Moment hierarchy for the spin-1/2 XY model in a field on the frustrated bilayer square lattice, J = (0.5, 1, 0.5), h = 1

Spins 1/2 with Pauli matrices X, Y, Z sit on the infinite frustrated bilayer square lattice. Its 2D cell has two sites (A1, A2), and A1(1,0) is A1 shifted by (1,0) cells. Each cell's nine bonds form three symmetry classes:
class 1, J₁ = 0.5: A1–A1(1,0), A1–A1(0,1), A2–A2(1,0), A2–A2(0,1) (in a layer, making separate nets)
class 2, J₂ = 1: A1–A2 (rungs, making dimers)
class 3, J₃ = 0.5: A1–A2(1,0), A1–A2(−1,0), A1–A2(0,1), A1–A2(0,−1) (diagonals between the layers, making separate nets)
H = Σ J (XᵢXⱼ + YᵢYⱼ) − h Σ Zᵢ counts each bond once, with h = 1. Bound the ground-state energy per site, e.

Bounds and proved ranges are rounded outwards (lower ends down, upper ends up). Gaps and percentages come from the printed numbers.

Let t₁, t₂, t₃ be the means of ⟨XX + YY⟩ over each class and m that of ⟨Z⟩ over the sites. Then e = t₁ + 0.5 t₂ + t₃ − m. Averaged over spin rotations about z, a bond has ⟨XX⟩ = ⟨YY⟩ = t/2. Squares give a first bound. Products are symmetrized, so that anticommuting strings cancel, and a string outside H is bounded by ±1.
Call A1 site 0 and A1(1,0), A1(−1,0), A1(0,1), A1(0,−1), A2, A2(1,0), A2(−1,0), A2(0,1), A2(0,−1) sites 1 to 9, with T₁ = X₀X₁+X₀X₂+X₀X₃+X₀X₄+Y₀Y₁+Y₀Y₂+Y₀Y₃+Y₀Y₄, T₂ = X₀X₅+Y₀Y₅, T₃ = X₀X₆+X₀X₇+X₀X₈+X₀X₉+Y₀Y₆+Y₀Y₇+Y₀Y₈+Y₀Y₉ and T₄ = Z₀. For V = −2.41 − 0.21 T₁ − 0.43 T₂ − 0.21 T₃ + T₄,
  0 ≤ V² = 5.8081 + 1.0122 T₁ + 2.0726 T₂ + 1.0122 T₃ − 4.82 T₄ + 0.0441 T₁² + 0.1806 T₁T₂ + 0.0882 T₁T₃ − 0.42 T₁T₄ + 0.1849 T₂² + 0.1806 T₂T₃ − 0.86 T₂T₄ + 0.0441 T₃² − 0.42 T₃T₄ + T₄².
On average T₁ = 4t₁, T₂ = t₂, T₃ = 4t₃, T₄ = m, T₁² ≤ 40, T₁T₂ = 4t₃, T₁T₃ ≤ 24 + 4t₂, T₁T₄ = 0, T₂² ≤ 4, T₂T₃ = 4t₁, T₂T₄ = 0, T₃² ≤ 40, T₃T₄ = 0 and T₄² = 1, so 4.7712 t₁ + 2.4254 t₂ + 4.7712 t₃ − 4.82 m ≥ −13.1925.
Multiplying by 0.2075 gives e ≥ −2.73745 + R, with the remainder R = 0.00998 t₁ − 0.00328 t₂ + 0.00998 t₃ + 0.00015 m (rounded away from zero). Since t₁ ≥ −2, t₂ ≤ 2, t₃ ≥ −2 and m ≥ −1, R ≥ −0.04663. So e ≥ −2.7841.

Any state bounds e from above. These repeat a unit along the given cell vectors, perhaps with commuting or disjoint gates on top, so that interval arithmetic can evaluate them on the infinite lattice.
optimized unit | repeated by | e ≤
four unentangled spins | (1,1) (1,−1) | −1.6666
four spins with 18 commuting gates exp(−iθSᶻSᶻ), one a bond, in local axes | (1,1) (1,−1) | −1.7424
one 16-site cluster | (2,−2) (1,3) | −1.7268
one 16-site cluster joined by four 4-site gates | (2,2) (2,−2) | −1.7409

The matrix ⟨P†Q⟩ over any list of operators is positive semidefinite in every state. A ground state averaged over symmetries keeps its energy, so entries can be equated under translations and 16 point operations, and many vanish or coincide by spin symmetries and time reversal. Optimizing over the remaining entries, or moments, is a semidefinite program, whose dual certificate is verified in interval arithmetic. The list is centred on A1, with 1 included, and reach is the sum of an operator's sites' distances from the centre, in bonds. For example, with A1, A1(1,0), A2, A2(1,0) as sites 0 to 3, the matrix's real part includes
P \ Q | X₀ | X₁ | X₂ | iZ₀Y₂ | iZ₀Y₃
X₀ | 1 | (1/2)t₁ | (1/2)t₂ | (1/2)t₂ | (1/2)t₃
X₁ | (1/2)t₁ | 1 | (1/2)t₃ | 0 | 0
X₂ | (1/2)t₂ | (1/2)t₃ | 1 | −⟨Z₀Z₂⟩ | 0
iZ₀Y₂ | (1/2)t₂ | 0 | −⟨Z₀Z₂⟩ | 1 | (1/2)t₁
iZ₀Y₃ | (1/2)t₃ | 0 | 0 | (1/2)t₁ | 1

rung | operators added (how many) | moments | e ≥ | relative gap to −1.7424 | uncertified t₁, t₂, t₃, m | seconds
1 | X, Y, Z to reach 1 (30); H's own bond strings to reach 1 (18) | 26 | −2.0280 | 16% | −1.11, 0.89, −1.11, 0.25 | <0.1
2 | H's own bond strings to reach 2 (42) | 54 | −2.0280 | 16% | −1.11, 0.89, −1.11, 0.25 | <0.1
3 | other Pauli strings on bonds to reach 1 (63) | 82 | −1.9063 | 9.4% | −1.04, 0.82, −1.04, 0.24 | 0.1
4 | products of spins two steps apart to reach 2 (360) | 869 | −1.8002 | 3.3% | −0.96, 0.81, −0.96, 0.28 | 3
5 | X, Y, Z to reach 4 (246); other Pauli strings on bonds to reach 2 (147); products of spins two steps apart to reach 3 (504) | 1621 | −1.7811 | 2.2% | −0.95, 0.82, −0.95, 0.29 | 16

Starting from rung 4's −1.8002, each group of operators is either dropped or extended by one shell, and the extensions' gains were used to choose rung 5:
operators | e ≥ if dropped | next reach (how many) | moments | e ≥ if extended
X, Y, Z | −1.8285 | 2 (78) | 907 | −1.7991
H's own bond strings | −1.8055 | 3 (138) | 1205 | −1.7976
other Pauli strings on bonds | −1.8138 | 2 (147) | 954 | −1.7967
products of spins two steps apart | −1.9063 | 3 (504) | 978 | −1.7970
Dropping products of spins two steps apart costs most, 0.1061 or 184% of that rung's gap. Of the extensions that were run, that of other Pauli strings on bonds gains most, 0.0035 or 6.1% of that rung's gap.

Rung 5 raises the −2.7841 worked out above to −1.7811, with a separate certificate that isn't printed. So −1.7811 ≤ e ≤ −1.7424, which is 0.0758 to 0.1145 below the unentangled state's −1.6666. Diagonalizing 16 sites with periods (2,2) (2,−2) gives an uncertified −1.8116, which the lower bound rules out for the infinite lattice. Minimizing and maximizing a mean under rung 4 and e ≤ −1.7424 bounds it too.
symmetry-averaged mean | rung 5, uncertified | best trial state | proved range
t₁ | −0.951 | −0.930 | −1.085 to −0.745
t₂ | 0.816 | 0.824 | 0.553 to 1.004
t₃ | −0.951 | −0.930 | not run
m | 0.287 | 0.294 | 0.102 to 0.468
XX on A1–A1(1,1) (2 steps) | 0.450 | not run | 0.350 to 0.522
XX on A1–A2(1,1) (2 steps) | 0.450 | not run | 0.350 to 0.522
XX on A1–A1(2,1) (3 steps) | −0.442 | not run | −0.559 to −0.287
XX on A1–A2(2,1) (3 steps) | −0.442 | not run | not run
XX on A1–A1(2,2) (4 steps) | 0.447 | not run | not run

At other values of h, rung 4 and a state with commuting gates, its repeating unit and angles chosen afresh for each row, give these bounds, beside the rung's uncertified means:
h | e ≥ | e ≤ | relative gap | t₁ | t₂ | t₃ | m | XX on A1–A1(1,1)
0.25 | −1.6677 | −1.6059 | 3.8% | −1.04 | 0.86 | −1.04 | 0.07 | 0.49
0.5 | −1.6942 | −1.6330 | 3.7% | −1.02 | 0.85 | −1.02 | 0.14 | 0.48
0.75 | −1.7383 | −1.6784 | 3.6% | −1.00 | 0.83 | −1.00 | 0.21 | 0.47
1.25 | −1.8802 | −1.8256 | 3.0% | −0.91 | 0.77 | −0.91 | 0.36 | 0.44
1.5 | −1.9786 | −1.9284 | 2.6% | −0.85 | 0.73 | −0.85 | 0.43 | 0.41
2 | −2.2326 | −2.1956 | 1.7% | −0.68 | 0.61 | −0.68 | 0.59 | 0.33